Example 1. Bounds on the energy as H–Cl minus H–F changes: Cl···H···F with H 1.28 Å from Cl and 2.22 Å from F (doublet), in cc-pVDZ

The reacting complex Cl···H···F, with H 1.28 Å from Cl and 2.22 Å from F, in a straight line. Its nuclei are fixed at these points, in Å:
H 0 0 0.066
Cl 0 0 −1.214
F 0 0 2.286
We keep 15 electrons in 31 localized ROHF/cc-pVDZ orbitals of the doublet, and freeze 12 core electrons. They are 7 filled, 1 half filled, 1 empty valence and 22 outer. We vary H–Cl minus H–F, and find the orbitals anew at each point.

At each point H is the Hamiltonian in those orbitals, defined by its integrals rounded to doubles, and E₀ is its lowest doublet energy, in this finite basis and not the continuum. Energies are in millihartree, measured from −559.46268 hartree. Hartree–Fock means the solution that our iterations reach, which need not be the lowest. Bounds are proved, rounding errors included, and other numbers are only computed. The bounds are rounded outwards, and the windows between them come from the printed numbers. A solve can stop short of its optimum, usually by under 0.1 millihartree, so two solves of the same program can differ slightly.

A lower bound L comes from a semidefinite program that writes H − L as a sum of squares, plus terms that vanish at this electron number and spin. The P, Q and G conditions supply the squares O†O in which O is a sum of terms a_p a_q (P), of terms a†_p a†_q (Q), or of terms a†_p a_q and a constant (G). The T2′ condition supplies (C + u)†(C + u) + (C + v)(C + v)†, whose three-body parts cancel. Here C is a sum of cubic terms a†_p a_q a_r, and u and v are sums of single annihilators. The T1 condition supplies C†C + CC† with C a sum of terms a_p a_q a_r. We take the state with S_z = S, and call cubic terms doublet or quartet as they change S_z by ½ or 3/2. The quartet part of T2′ has no u or v, so it is plain T2. The dual program minimizes the energy over one- and two-electron density matrices that give the vanishing terms a zero mean and no allowed square a negative one. No real state need have these relaxed density matrices. A square's mean is a quadratic form in its coefficients, so each condition says that this form's matrix has no negative eigenvalue. To write it, we normal-order the terms with respect to Hartree–Fock, and count distinct products of spin-orbital operators as orthonormal.

In the tables of lower bounds, each row adds its own conditions to P, Q and G. T2′ there means its doublet part. Some rows restrict the index triples pqr of C, but not u and v. Occupied means filled or half filled in Hartree–Fock, and outer orbitals are the empty ones beyond the valence shells. Before the bound comes the lowest eigenvalue of the added matrix at the relaxed density matrices of P, Q and G (in the last row, of T1 and the T2 quartet at those of T2′), in thousandths. A negative eigenvalue is a violation, and any above −0.05 is shown as 0.

Upper bounds come from selected-CI trial states of up to about a million determinants. For each state we try two or more choices of orbitals and starting point, suggested by a rough solve with the whole T2′ doublet, and keep the most promising. The number in brackets after each upper bound is the state's second-order perturbation correction, which estimates how far the bound is from the truth, unless the search has missed a lower state. Where a second-order correction has too many terms to sum, we estimate it from a random sample of them. After the rough solve, each solve starts near the trial state's density matrices or from an earlier solution, so a relaxed value that hardly affects the lower bound can stay too close to the trial state's.

To gauge the correlation, we look at some of the strongest pair excitations, which move both electrons of a filled orbital i to an empty one a. Each couples to Hartree–Fock by K = (ia|ia) and lies Δ above it, so mixing in that one alone changes the energy by Δ/2 − √(Δ²/4 + K²). We also test some standard approximations, for the same H, against the bounds, and round them towards the bounds. The Hartree–Fock and coupled-cluster equations have several solutions, and we give the ones that our iterations reach. Our Hartree–Fock solution need not be the lowest, and the approximations' errors depend on it. A leading U means that the method starts from unrestricted Hartree–Fock. Such a method mixes spins, so it may describe a lower state of another spin. We seek an unrestricted Hartree–Fock solution from ten random starts, go on with the most promising, and give it wherever it converges to more than 0.1 below the restricted one. We discard a search that doesn't converge, even if it has already gone far lower.

At −0.94 Å.
Hartree–Fock gives 0.0, and unrestricted −3.4 with ⟨S²⟩ = 0.75.
Pair excitations: σ(H–Cl) → σ*(H–Cl) has K = 134 and Δ = 1518, which give −11.7; py(F) → outer py(F) has K = 177 and Δ = 3145, which give −9.9.
Approximations: MP2 −291.7, CCSD −318.7, CCSD(T) −322.1, UMP2 −291.6, UCCSD −318.8, UCCSD(T) −322.1.
The trial state has the natural occupations …, 1.96, 1.96, 1.00, 0.04, 0.01, …, and gives E₀ ≤ −322.0 (−0.71).
conditions | T2′ triples | lowest eigenvalue | E₀ ≥ | window
P, Q and G alone | 0 | – | −416.6 | 94.6
T1 | – | −8.9 | −402.4 | 80.4
T2′ with p empty and q and r occupied, or the reverse | 5704 | −13.4 | −386.7 | 64.7
T2′ with at least one index occupied | 17624 | −25.5 | −330.7 | 8.7
T2′ with at most one outer index | 6075 | −16.1 | −352.4 | 30.4
T2′ in full | 29791 | −26.0 | −328.1 | 6.1
T2′, T1 and the T2 quartet | – | −3.5 | −326.5 | 4.5
Too high: MP2 by at least 30.3, CCSD by at least 3.3, UMP2 by at least 30.4 and UCCSD by at least 3.2. Between the bounds or within 0.1 of them: CCSD(T) and UCCSD(T).

At −0.31 Å, where the nuclei that differ from the full geometry above are at Cl 0 0 −1.254; F 0 0 1.696.
Hartree–Fock gives 11.2, and unrestricted 7.7 with ⟨S²⟩ = 0.75.
Pair excitations: σ(H–Cl) → σ*(H–Cl) has K = 134 and Δ = 1525, which give −11.7; py(F) → outer py(F) has K = 177 and Δ = 3172, which give −9.8.
Approximations: MP2 −283.2, CCSD −309.8, CCSD(T) −313.4, UMP2 −283.1, UCCSD −309.8, UCCSD(T) −313.4.
The trial state has the natural occupations …, 1.96, 1.96, 1.00, 0.04, 0.01, …, and gives E₀ ≤ −311.5 (−2.7).
conditions | T2′ triples | lowest eigenvalue | E₀ ≥ | window
P, Q and G alone | 0 | – | −420.6 | 109.1
T1 | – | −16.1 | −403.5 | 92.0
T2′ with p empty and q and r occupied, or the reverse | 5704 | −13.7 | −392.1 | 80.6
T2′ with at least one index occupied | 17624 | −35.6 | −327.3 | 15.8
T2′ with at most one outer index | 6075 | −24.7 | −350.3 | 38.8
T2′ in full | 29791 | −36.3 | −324.5 | 13.0
T2′, T1 and the T2 quartet | – | −4.8 | −320.4 | 8.9
Too high: MP2 by at least 28.3, CCSD by at least 1.7, UMP2 by at least 28.4 and UCCSD by at least 1.7. Between the bounds or within 0.1 of them: CCSD(T) and UCCSD(T).

At 0.06 Å, where the nuclei that differ from the full geometry above are at Cl 0 0 −1.324; F 0 0 1.396.
Hartree–Fock gives 37.0, and unrestricted 33.4 with ⟨S²⟩ = 0.75.
Pair excitations: σ(H–Cl) → σ*(H–Cl) has K = 128 and Δ = 1535, which give −10.6; py(F) → outer py(F) has K = 176 and Δ = 3217, which give −9.6.
Approximations: MP2 −261.1, CCSD −287.6, CCSD(T) −292.2, UMP2 −261.0, UCCSD −287.6, UCCSD(T) −292.1.
The trial state has the natural occupations …, 1.96, 1.94, 1.00, 0.05, 0.02, …, and gives E₀ ≤ −304.0 (−2.3).
conditions | T2′ triples | lowest eigenvalue | E₀ ≥ | window
P, Q and G alone | 0 | – | −422.8 | 118.8
T1 | – | −19.0 | −402.2 | 98.2
T2′ with p empty and q and r occupied, or the reverse | 5704 | −13.5 | −396.5 | 92.5
T2′ with at least one index occupied | 17624 | −43.2 | −320.8 | 16.8
T2′ with at most one outer index | 6075 | −30.4 | −345.7 | 41.7
T2′ in full | 29791 | −43.8 | −317.3 | 13.3
T2′, T1 and the T2 quartet | – | −4.7 | −312.7 | 8.7
Too high: MP2 by at least 42.9, CCSD by at least 16.4, CCSD(T) by at least 11.8, UMP2 by at least 43.0, UCCSD by at least 16.4 and UCCSD(T) by at least 11.9.

At 0.35 Å, where the nuclei that differ from the full geometry above are at Cl 0 0 −1.444; F 0 0 1.226.
Hartree–Fock gives 45.9, and unrestricted 41.6 with ⟨S²⟩ = 0.76.
Pair excitations: σ(H–F) → σ*(H–F) has K = 163 and Δ = 1917, which give −13.8; px(F) → outer px(F) has K = 181 and Δ = 3118, which give −10.5.
Approximations: MP2 −284.8, CCSD −304.5, CCSD(T) −309.4, UMP2 −284.2, UCCSD −304.6, UCCSD(T) −309.4.
The trial state has the natural occupations …, 1.96, 1.95, 1.00, 0.04, 0.02, …, and gives E₀ ≤ −308.4 (−2.2).
conditions | T2′ triples | lowest eigenvalue | E₀ ≥ | window
P, Q and G alone | 0 | – | −432.5 | 124.1
T1 | – | −18.3 | −412.7 | 104.3
T2′ with p empty and q and r occupied, or the reverse | 5704 | −11.5 | −405.8 | 97.4
T2′ with at least one index occupied | 17624 | −38.9 | −329.3 | 20.9
T2′ with at most one outer index | 6075 | −27.4 | −354.6 | 46.2
T2′ in full | 29791 | −39.5 | −325.6 | 17.2
T2′, T1 and the T2 quartet | – | −5.1 | −322.3 | 13.9
Too high: MP2 by at least 23.6, CCSD by at least 3.9, UMP2 by at least 24.2 and UCCSD by at least 3.8. Between the bounds or within 0.1 of them: CCSD(T) and UCCSD(T).

At 0.62 Å, where the nuclei that differ from the full geometry above are at Cl 0 0 −1.604; F 0 0 1.116.
Hartree–Fock gives 11.6, and unrestricted 7.4 with ⟨S²⟩ = 0.76.
Pair excitations: σ(H–F) → σ*(H–F) has K = 175 and Δ = 2111, which give −14.4; px(F) → outer px(F) has K = 180 and Δ = 3137, which give −10.3.
Approximations: MP2 −315.0, CCSD −334.9, CCSD(T) −339.1, UMP2 −314.4, UCCSD −335.0, UCCSD(T) −339.1.
The trial state has the natural occupations …, 1.97, 1.96, 1.00, 0.04, 0.02, …, and gives E₀ ≤ −338.4 (−1.7).
conditions | T2′ triples | lowest eigenvalue | E₀ ≥ | window
P, Q and G alone | 0 | – | −446.3 | 107.9
T1 | – | −15.4 | −429.5 | 91.1
T2′ with p empty and q and r occupied, or the reverse | 5704 | −10.3 | −417.7 | 79.3
T2′ with at least one index occupied | 17624 | −38.4 | −348.8 | 10.4
T2′ with at most one outer index | 6075 | −24.2 | −372.2 | 33.8
T2′ in full | 29791 | −38.9 | −345.8 | 7.4
T2′, T1 and the T2 quartet | – | −2.7 | −344.5 | 6.1
Too high: MP2 by at least 23.4, CCSD by at least 3.5, UMP2 by at least 24.0 and UCCSD by at least 3.4. Between the bounds or within 0.1 of them: CCSD(T) and UCCSD(T).

At 1.01 Å, where the nuclei that differ from the full geometry above are at Cl 0 0 −1.914; F 0 0 1.036.
Hartree–Fock gives −15.3, and unrestricted −19.4 with ⟨S²⟩ = 0.76.
Pair excitations: σ(H–F) → σ*(H–F) has K = 181 and Δ = 2243, which give −14.5; px(F) → outer px(F) has K = 178 and Δ = 3150, which give −10.0.
Approximations: MP2 −336.5, CCSD −357.1, CCSD(T) −360.8, UMP2 −335.9, UCCSD −357.2, UCCSD(T) −360.8.
The trial state has the natural occupations …, 1.97, 1.96, 1.00, 0.03, 0.02, …, and gives E₀ ≤ −360.4 (−1.1).
conditions | T2′ triples | lowest eigenvalue | E₀ ≥ | window
P, Q and G alone | 0 | – | −455.8 | 95.4
T1 | – | −11.4 | −441.8 | 81.4
T2′ with p empty and q and r occupied, or the reverse | 5704 | −9.0 | −426.1 | 65.7
T2′ with at least one index occupied | 17624 | −37.0 | −367.1 | 6.7
T2′ with at most one outer index | 6075 | −23.6 | −388.2 | 27.8
T2′ in full | 29791 | −37.5 | −364.9 | 4.5
T2′, T1 and the T2 quartet | – | −1.6 | −364.5 | 4.1
Too high: MP2 by at least 23.9, CCSD by at least 3.3, UMP2 by at least 24.5 and UCCSD by at least 3.2. Between the bounds or within 0.1 of them: CCSD(T) and UCCSD(T).

At 1.63 Å, where the nuclei that differ from the full geometry above are at Cl 0 0 −2.504; F 0 0 1.006.
Hartree–Fock gives −24.4, and unrestricted −28.4 with ⟨S²⟩ = 0.76.
Pair excitations: σ(H–F) → σ*(H–F) has K = 181 and Δ = 2245, which give −14.5; py(F) → outer py(F) has K = 177 and Δ = 3156, which give −9.9.
Approximations: MP2 −342.2, CCSD −363.4, CCSD(T) −366.7, UMP2 −341.6, UCCSD −363.5, UCCSD(T) −366.7.
The trial state has the natural occupations …, 1.97, 1.96, 1.00, 0.03, 0.02, …, and gives E₀ ≤ −366.8 (−0.80).
conditions | T2′ triples | lowest eigenvalue | E₀ ≥ | window
P, Q and G alone | 0 | – | −454.2 | 87.4
T1 | – | −8.4 | −442.0 | 75.2
T2′ with p empty and q and r occupied, or the reverse | 5704 | −6.8 | −424.7 | 57.9
T2′ with at least one index occupied | 17624 | −35.1 | −372.0 | 5.2
T2′ with at most one outer index | 6075 | −21.8 | −391.9 | 25.1
T2′ in full | 29791 | −35.6 | −370.2 | 3.4
T2′, T1 and the T2 quartet | – | −0.3 | −370.0 | 3.2
Too high: MP2 by at least 24.6, CCSD by at least 3.4, CCSD(T) by at least 0.1, UMP2 by at least 25.2, UCCSD by at least 3.3 and UCCSD(T) by at least 0.1.

The best bounds put the energy relative to −0.94 Å in these intervals.
point | at least | at most
−0.31 Å | 1.6 | 15.0
0.06 Å | 9.3 | 22.5
0.35 Å | −0.3 | 18.1
0.62 Å | −22.5 | −11.9
1.01 Å | −42.5 | −33.9
1.63 Å | −48.0 | −40.3
They prove that 1.63 Å is the lowest of these points. They also prove a barrier along this path, since 0.06 Å lies above a point on each side of it. Another path may be lower.

Example 2. Bounds on the energy as P–Cl changes: the radical ClFP (SMILES F[P]Cl), in 6-31G

The definitions and methods carry over from above, with every symbol now referring to this example.

The radical ClFP (SMILES F[P]Cl). Its nuclei are fixed at these points, in Å:
F 0.728 −1.437 0
P −0.651 −0.555 0
Cl 0.189 1.25 0
We keep 19 electrons in 24 localized ROHF/6-31G orbitals of the doublet, and freeze 22 core electrons. They are 9 filled, 1 half filled, 2 empty valence and 12 outer. We vary P–Cl, and find the orbitals anew at each point.

Energies are in millihartree, measured from −899.55011 hartree.

The charge is the net charge of Cl, from intrinsic atomic orbitals (built on a minimal ANO-RCC basis), with each outer orbital counted on its own atom.

Our Hartree–Fock solution need not be the lowest, and the approximations' errors depend on it.

At 1.99 Å.
Hartree–Fock gives 0.0, and unrestricted −1.9 with ⟨S²⟩ = 0.76.
Pair excitations: pz(F) → outer pz(F) has K = 171 and Δ = 3300, which give −8.8; σ(F–P) → σ*(F–P) has K = 119 and Δ = 2056, which give −6.9.
Approximations: MP2 −210.4, CCSD −221.1, CCSD(T) −225.4, UMP2 −210.4, UCCSD −221.1, UCCSD(T) −225.4.
The trial state has the natural occupations …, 1.96, 1.96, 1.01, 0.05, 0.04, … and the charge −0.18, and gives E₀ ≤ −224.6 (−1.8).
conditions | T2′ triples | lowest eigenvalue | E₀ ≥ | window | relaxed charge
P, Q and G alone | 0 | – | −281.1 | 56.5 | −0.15
T1 | – | −11.7 | −259.8 | 35.2 | −0.16
T2 quartet | – | −9.3 | −264.5 | 39.9 | −0.16
T2′ with at least two indices occupied | 5200 | −22.3 | −246.9 | 22.3 | −0.16
T2′ with at most one outer index | 6912 | −26.8 | −238.3 | 13.7 | −0.17
T2′ in full | 13824 | −34.2 | −228.1 | 3.5 | −0.17
T2′, T1 and the T2 quartet | – | −0.1 | −228.0 | 3.4 | −0.17
Too high: MP2 by at least 14.2, CCSD by at least 3.5, UMP2 by at least 14.2 and UCCSD by at least 3.5. Between the bounds or within 0.1 of them: CCSD(T) and UCCSD(T).

At 2.30 Å, where the nuclei that differ from the full geometry above are at Cl 0.319 1.53 0.
Hartree–Fock gives −11.9, and unrestricted −13.9 with ⟨S²⟩ = 0.77.
Pair excitations: σ(P–Cl) → σ*(P–Cl) has K = 102 and Δ = 901, which give −11.4; pz(F) → outer pz(F) has K = 171 and Δ = 3305, which give −8.8.
Approximations: MP2 −229.0, CCSD −240.6, CCSD(T) −245.8, UMP2 −228.6, UCCSD −240.7, UCCSD(T) −245.7.
The trial state has the natural occupations …, 1.96, 1.93, 1.01, 0.07, 0.05, … and the charge −0.26, and gives E₀ ≤ −245.3 (−1.8).
conditions | T2′ triples | lowest eigenvalue | E₀ ≥ | window | relaxed charge
P, Q and G alone | 0 | – | −302.2 | 56.9 | −0.23
T1 | – | −12.8 | −281.3 | 36.0 | −0.23
T2 quartet | – | −10.5 | −286.4 | 41.1 | −0.23
T2′ with at least two indices occupied | 5200 | −25.2 | −269.6 | 24.3 | −0.24
T2′ with at most one outer index | 6912 | −29.5 | −259.7 | 14.4 | −0.25
T2′ in full | 13824 | −36.6 | −249.0 | 3.7 | −0.25
T2′, T1 and the T2 quartet | – | −0.2 | −249.0 | 3.7 | −0.25
Too high: MP2 by at least 16.3, CCSD by at least 4.7, UMP2 by at least 16.7 and UCCSD by at least 4.6. Between the bounds or within 0.1 of them: CCSD(T) and UCCSD(T).

At 2.65 Å, where the nuclei that differ from the full geometry above are at Cl 0.466 1.848 0.
Hartree–Fock gives 13.7, and unrestricted 2.4 with ⟨S²⟩ = 1.23.
Pair excitations: σ(P–Cl) → σ*(P–Cl) has K = 102 and Δ = 596, which give −17.0; pz(F) → outer pz(F) has K = 170 and Δ = 3309, which give −8.7.
Approximations: MP2 −209.8, CCSD −223.2, CCSD(T) −229.5, UMP2 −196.9, UCCSD −223.6, UCCSD(T) −229.1.
The trial state has the natural occupations …, 1.96, 1.88, 1.01, 0.13, 0.05, … and the charge −0.29, and gives E₀ ≤ −229.4 (−1.8).
conditions | T2′ triples | lowest eigenvalue | E₀ ≥ | window | relaxed charge
P, Q and G alone | 0 | – | −287.7 | 58.3 | −0.28
T1 | – | −13.4 | −266.5 | 37.1 | −0.26
T2 quartet | – | −11.0 | −272.2 | 42.8 | −0.27
T2′ with at least two indices occupied | 5200 | −24.5 | −256.8 | 27.4 | −0.28
T2′ with at most one outer index | 6912 | −32.1 | −245.1 | 15.7 | −0.29
T2′ in full | 13824 | −39.2 | −233.4 | 4.0 | −0.29
T2′, T1 and the T2 quartet | – | −0.5 | −233.4 | 4.0 | −0.29
Too high: MP2 by at least 19.6, CCSD by at least 6.2, UMP2 by at least 32.5, UCCSD by at least 5.8 and UCCSD(T) by at least 0.3. Between the bounds or within 0.1 of them: CCSD(T).

At 3.15 Å, where the nuclei that differ from the full geometry above are at Cl 0.677 2.302 0.
Hartree–Fock gives 61.6, and unrestricted 11.5 with ⟨S²⟩ = 1.64.
Pair excitations: σ(P–Cl) → σ*(P–Cl) has K = 102 and Δ = 398, which give −24.6; pz(F) → outer pz(F) has K = 170 and Δ = 3312, which give −8.7.
Approximations: MP2 −170.4, CCSD −189.5, CCSD(T) −198.6, UMP2 −172.1, UCCSD −191.5, UCCSD(T) −197.0.
The trial state has the natural occupations …, 1.96, 1.71, 1.01, 0.30, 0.04, … and the charge −0.21, and gives E₀ ≤ −198.3 (−1.8).
conditions | T2′ triples | lowest eigenvalue | E₀ ≥ | window | relaxed charge
P, Q and G alone | 0 | – | −259.4 | 61.1 | −0.24
T1 | – | −14.9 | −236.9 | 38.6 | −0.20
T2 quartet | – | −16.6 | −244.2 | 45.9 | −0.23
T2′ with at least two indices occupied | 5200 | −23.1 | −231.6 | 33.3 | −0.23
T2′ with at most one outer index | 6912 | −35.5 | −216.5 | 18.2 | −0.24
T2′ in full | 13824 | −42.8 | −203.6 | 5.3 | −0.22
T2′, T1 and the T2 quartet | – | −2.3 | −202.7 | 4.4 | −0.21
Too high: MP2 by at least 27.9, CCSD by at least 8.8, UMP2 by at least 26.2, UCCSD by at least 6.8 and UCCSD(T) by at least 1.3. Between the bounds or within 0.1 of them: CCSD(T).

At 3.75 Å, where the nuclei that differ from the full geometry above are at Cl 0.93 2.846 0.
Hartree–Fock gives 108.7, and unrestricted 13.9 with ⟨S²⟩ = 1.74.
Pair excitations: σ(P–Cl) → σ*(P–Cl) has K = 105 and Δ = 303, which give −32.8; pz(F) → outer pz(F) has K = 170 and Δ = 3314, which give −8.7.
Approximations: MP2 −135.0, CCSD −173.4, CCSD(T) −178.4, UMP2 −165.4, UCCSD −176.4, UCCSD(T) −179.6.
The trial state has the natural occupations …, 1.96, 1.35, 1.00, 0.65, 0.04, … and the charge −0.05, and gives E₀ ≤ −179.9 (−2.1).
conditions | T2′ triples | lowest eigenvalue | E₀ ≥ | window | relaxed charge
P, Q and G alone | 0 | – | −242.3 | 62.4 | −0.18
T1 | – | −22.3 | −218.7 | 38.8 | −0.07
T2 quartet | – | −17.0 | −228.3 | 48.4 | −0.15
T2′ with at least two indices occupied | 5200 | −22.8 | −218.7 | 38.8 | −0.16
T2′ with at most one outer index | 6912 | −34.7 | −200.6 | 20.7 | −0.14
T2′ in full | 13824 | −43.1 | −188.7 | 8.8 | −0.12
T2′, T1 and the T2 quartet | – | −5.5 | −185.6 | 5.7 | −0.07
Too high: MP2 by at least 44.9, CCSD by at least 6.5, CCSD(T) by at least 1.5, UMP2 by at least 14.5, UCCSD by at least 3.5 and UCCSD(T) by at least 0.3.

At 4.50 Å, where the nuclei that differ from the full geometry above are at Cl 1.246 3.526 0.
Hartree–Fock gives 146.8. Our unrestricted search doesn't converge to a solution more than 0.1 lower here, so we discard it, however low it has gone.
Pair excitations: σ(P–Cl) → σ*(P–Cl) has K = 115 and Δ = 253, which give −44.5; σ(F–P) → σ*(F–P) has K = 133 and Δ = 1991, which give −8.8.
Approximations: MP2 −117.0, CCSD −172.8, CCSD(T) −169.8.
The trial state has the natural occupations …, 1.96, 1.01, 1.00, 0.99, 0.04, … and the charge 0.00, and gives E₀ ≤ −176.4 (−0.99).
conditions | T2′ triples | lowest eigenvalue | E₀ ≥ | window | relaxed charge
P, Q and G alone | 0 | – | −236.8 | 60.4 | −0.15
T1 | – | −23.1 | −214.1 | 37.7 | −0.02
T2 quartet | – | −13.6 | −224.0 | 47.6 | −0.12
T2′ with at least two indices occupied | 5200 | −21.5 | −215.0 | 38.6 | −0.14
T2′ with at most one outer index | 6912 | −29.9 | −197.3 | 20.9 | −0.11
T2′ in full | 13824 | −38.1 | −186.3 | 9.9 | −0.09
T2′, T1 and the T2 quartet | – | −5.9 | −182.8 | 6.4 | −0.04
Too high: MP2 by at least 59.4, CCSD by at least 3.6 and CCSD(T) by at least 6.6.

The best bounds put the energy relative to 1.99 Å in these intervals.
point | at least | at most
2.30 Å | −24.4 | −17.3
2.65 Å | −8.8 | −1.4
3.15 Å | 21.9 | 29.7
3.75 Å | 39.0 | 48.1
4.50 Å | 41.8 | 51.6
They prove that 2.30 Å is the lowest of these points.

Example 3. Bounds on the energy as the spacing changes: H₆⁻ on a triangular lattice with spacing 0.80 Å (doublet), in 6-311G

The definitions and methods carry over from above, with every symbol now referring to this example.

H₆⁻, on the sites (0,2), (0,3), (1,2), (1,3), (2,1), (3,0) of a triangular lattice (axes at 60°) with spacing 0.80 Å. Its nuclei are fixed at these points, in Å:
H1 0 −0.693 0.533
H2 0 0 0.933
H3 0 0 0.133
H4 0 0.693 0.533
H5 0 0 −0.667
H6 0 0 −1.467
We keep all 7 electrons in 18 localized ROHF/6-311G orbitals of the doublet. They are 3 filled, 1 half filled, 2 empty valence and 12 outer. We vary the spacing, and find the orbitals anew at each point.

Energies are in millihartree, measured from −2.89270 hartree.

Our Hartree–Fock solution need not be the lowest, and the approximations' errors depend on it.

At 0.80 Å.
Hartree–Fock gives 0.0, and unrestricted −3.9 with ⟨S²⟩ = 0.76.
Pair excitations: σ(H2–H3–H4) → σ*(H1–H2–H4) has K = 105 and Δ = 2246, which give −4.9; σ(H5–H6) → σ*(H3–H5–H6) has K = 100 and Δ = 2828, which give −3.5.
Approximations: MP2 −74.9, CCSD −93.5, CCSD(T) −95.1, UMP2 −74.3, UCCSD −93.6, UCCSD(T) −95.1.
The trial state has the natural occupations …, 1.96, 1.95, 0.99, 0.03, 0.02, …, and gives E₀ ≤ −95.5 (0.00).
conditions | T2′ triples | lowest eigenvalue | E₀ ≥ | window
P, Q and G alone | 0 | – | −116.5 | 21.0
T1 | – | −10.1 | −109.5 | 14.0
T2 quartet | – | −8.4 | −107.3 | 11.8
T2′ with at least one index occupied | 3088 | −20.7 | −96.6 | 1.1
T2′ with at most one outer index | 1512 | −15.8 | −101.1 | 5.6
T2′ in full | 5832 | −20.9 | −95.9 | 0.4
T2′, T1 and the T2 quartet | – | 0 | −95.9 | 0.4
Too high: MP2 by at least 20.6, CCSD by at least 2.0, CCSD(T) by at least 0.4, UMP2 by at least 21.2, UCCSD by at least 1.9 and UCCSD(T) by at least 0.4.

At 0.95 Å, where the nuclei that differ from the full geometry above are at H2 0 0.13 1.008; H3 0 0.13 0.058; H4 0 0.953 0.533; H5 0 0.13 −0.892; H6 0 0.13 −1.842.
Hartree–Fock gives −145.2, and unrestricted −150.8 with ⟨S²⟩ = 0.77.
Pair excitations: σ(H2–H3–H4) → σ*(H1–H2–H4) has K = 102 and Δ = 1744, which give −5.9; σ(H5–H6) → σ*(H3–H5–H6) has K = 92 and Δ = 2182, which give −3.9.
Approximations: MP2 −216.6, CCSD −237.9, CCSD(T) −239.5, UMP2 −216.1, UCCSD −238.0, UCCSD(T) −239.5.
The trial state has the natural occupations …, 1.96, 1.94, 1.00, 0.05, 0.03, …, and gives E₀ ≤ −239.9 (0.00).
conditions | T2′ triples | lowest eigenvalue | E₀ ≥ | window
P, Q and G alone | 0 | – | −260.8 | 20.9
T1 | – | −14.3 | −252.6 | 12.7
T2 quartet | – | −11.7 | −251.6 | 11.7
T2′ with at least one index occupied | 3088 | −25.5 | −241.1 | 1.2
T2′ with at most one outer index | 1512 | −21.4 | −244.9 | 5.0
T2′ in full | 5832 | −25.7 | −240.4 | 0.5
T2′, T1 and the T2 quartet | – | 0 | −240.4 | 0.5
Too high: MP2 by at least 23.3, CCSD by at least 2.0, CCSD(T) by at least 0.4, UMP2 by at least 23.8, UCCSD by at least 1.9 and UCCSD(T) by at least 0.4.

At 1.15 Å, where the nuclei that differ from the full geometry above are at H2 0 0.303 1.108; H3 0 0.303 −0.042; H4 0 1.299 0.533; H5 0 0.303 −1.192; H6 0 0.303 −2.342.
Hartree–Fock gives −199.3, and unrestricted −208.1 with ⟨S²⟩ = 0.80.
Pair excitations: σ(H2–H3–H4) → σ*(H1–H2–H4) has K = 98 and Δ = 1291, which give −7.4; σ(H5–H6) → σ*(H3–H5–H6) has K = 85 and Δ = 1620, which give −4.4.
Approximations: MP2 −270.6, CCSD −297.6, CCSD(T) −299.5, UMP2 −270.4, UCCSD −297.7, UCCSD(T) −299.5.
The trial state has the natural occupations …, 1.94, 1.93, 1.00, 0.07, 0.04, …, and gives E₀ ≤ −300.2 (0.00).
conditions | T2′ triples | lowest eigenvalue | E₀ ≥ | window
P, Q and G alone | 0 | – | −321.0 | 20.8
T1 | – | −19.9 | −311.7 | 11.5
T2 quartet | – | −16.9 | −312.3 | 12.1
T2′ with at least one index occupied | 3088 | −33.5 | −301.5 | 1.3
T2′ with at most one outer index | 1512 | −31.4 | −304.9 | 4.7
T2′ in full | 5832 | −33.8 | −300.8 | 0.6
T2′, T1 and the T2 quartet | – | −0.1 | −300.8 | 0.6
Too high: MP2 by at least 29.6, CCSD by at least 2.6, CCSD(T) by at least 0.7, UMP2 by at least 29.8, UCCSD by at least 2.5 and UCCSD(T) by at least 0.7.

At 1.45 Å, where the nuclei that differ from the full geometry above are at H2 0 0.563 1.258; H3 0 0.563 −0.192; H4 0 1.819 0.533; H5 0 0.563 −1.642; H6 0 0.563 −3.092.
Hartree–Fock gives −155.7, and unrestricted −176.7 with ⟨S²⟩ = 1.18.
Pair excitations: σ(H1–H2) → σ*(H1–H2–H4) has K = 96 and Δ = 876, which give −10.4; σ(H5–H6) → σ*(H3–H5) has K = 80 and Δ = 1105, which give −5.8.
Approximations: MP2 −232.5, CCSD −273.6, CCSD(T) −276.9, UMP2 −228.1, UCCSD −273.3, UCCSD(T) −276.1.
The trial state has the natural occupations …, 1.89, 1.87, 1.00, 0.15, 0.09, …, and gives E₀ ≤ −278.2 (0.00).
conditions | T2′ triples | lowest eigenvalue | E₀ ≥ | window
P, Q and G alone | 0 | – | −299.6 | 21.4
T1 | – | −27.6 | −288.6 | 10.4
T2 quartet | – | −27.8 | −292.0 | 13.8
T2′ with at least one index occupied | 3088 | −50.6 | −280.0 | 1.8
T2′ with at most one outer index | 1512 | −48.3 | −282.7 | 4.5
T2′ in full | 5832 | −51.5 | −279.0 | 0.8
T2′, T1 and the T2 quartet | – | −0.8 | −279.0 | 0.8
Too high: MP2 by at least 45.7, CCSD by at least 4.6, CCSD(T) by at least 1.3, UMP2 by at least 50.1, UCCSD by at least 4.9 and UCCSD(T) by at least 2.1.

At 1.75 Å, where the nuclei that differ from the full geometry above are at H2 0 0.823 1.408; H3 0 0.823 −0.342; H4 0 2.339 0.533; H5 0 0.823 −2.092; H6 0 0.823 −3.842.
Hartree–Fock gives −77.5, and unrestricted −135.1 with ⟨S²⟩ = 1.96.
Pair excitations: σ(H3–H5) → σ*(H3–H5) has K = 107 and Δ = 707, which give −15.8; σ(H2–H4) → outer s(H4) has K = 49 and Δ = 1184, which give −2.0.
Approximations: MP2 −157.1, CCSD −218.4, CCSD(T) −224.3, UMP2 −166.7, UCCSD −216.9, UCCSD(T) −221.2.
The trial state has the natural occupations …, 1.80, 1.77, 1.01, 0.28, 0.18, …, and gives E₀ ≤ −226.3 (0.00).
conditions | T2′ triples | lowest eigenvalue | E₀ ≥ | window
P, Q and G alone | 0 | – | −250.2 | 23.9
T1 | – | −43.1 | −236.3 | 10.0
T2 quartet | – | −42.5 | −242.8 | 16.5
T2′ with at least one index occupied | 3088 | −78.9 | −230.1 | 3.8
T2′ with at most one outer index | 1512 | −81.4 | −231.4 | 5.1
T2′ in full | 5832 | −84.0 | −228.2 | 1.9
T2′, T1 and the T2 quartet | – | −4.6 | −227.4 | 1.1
Too high: MP2 by at least 69.2, CCSD by at least 7.9, CCSD(T) by at least 2.0, UMP2 by at least 59.6, UCCSD by at least 9.4 and UCCSD(T) by at least 5.1.

At 2.15 Å, where the nuclei that differ from the full geometry above are at H2 0 1.169 1.608; H3 0 1.169 −0.542; H4 0 3.031 0.533; H5 0 1.169 −2.692; H6 0 1.169 −4.842.
Hartree–Fock gives 23.7, and unrestricted −107.7 with ⟨S²⟩ = 2.52.
Pair excitations: σ(H3–H5) → σ*(H3–H5) has K = 128 and Δ = 444, which give −34.3; σ(H2–H4) → σ*(H1–H2–H4) has K = 106 and Δ = 449, which give −23.8.
Approximations: MP2 −73.7, CCSD −161.5, CCSD(T) −172.7, UMP2 −126.9, UCCSD −160.3, UCCSD(T) −164.1.
The trial state has the natural occupations …, 1.63, 1.59, 1.01, 0.49, 0.37, …, and gives E₀ ≤ −172.4 (0.00).
conditions | T2′ triples | lowest eigenvalue | E₀ ≥ | window
P, Q and G alone | 0 | – | −201.4 | 29.0
T1 | – | −67.6 | −182.0 | 9.6
T2 quartet | – | −66.5 | −195.7 | 23.3
T2′ with at least one index occupied | 3088 | −104.0 | −182.7 | 10.3
T2′ with at most one outer index | 1512 | −120.5 | −182.8 | 10.4
T2′ in full | 5832 | −122.5 | −179.6 | 7.2
T2′, T1 and the T2 quartet | – | −35.5 | −174.4 | 2.0
Too high: MP2 by at least 98.7, CCSD by at least 10.9, UMP2 by at least 45.5, UCCSD by at least 12.1 and UCCSD(T) by at least 8.3. Between the bounds or within 0.1 of them: CCSD(T).

The best bounds put the energy relative to 0.80 Å in these intervals.
point | at least | at most
0.95 Å | −144.9 | −144.0
1.15 Å | −205.3 | −204.3
1.45 Å | −183.5 | −182.3
1.75 Å | −131.9 | −130.4
2.15 Å | −78.9 | −76.5
They prove that 1.15 Å is the lowest of these points.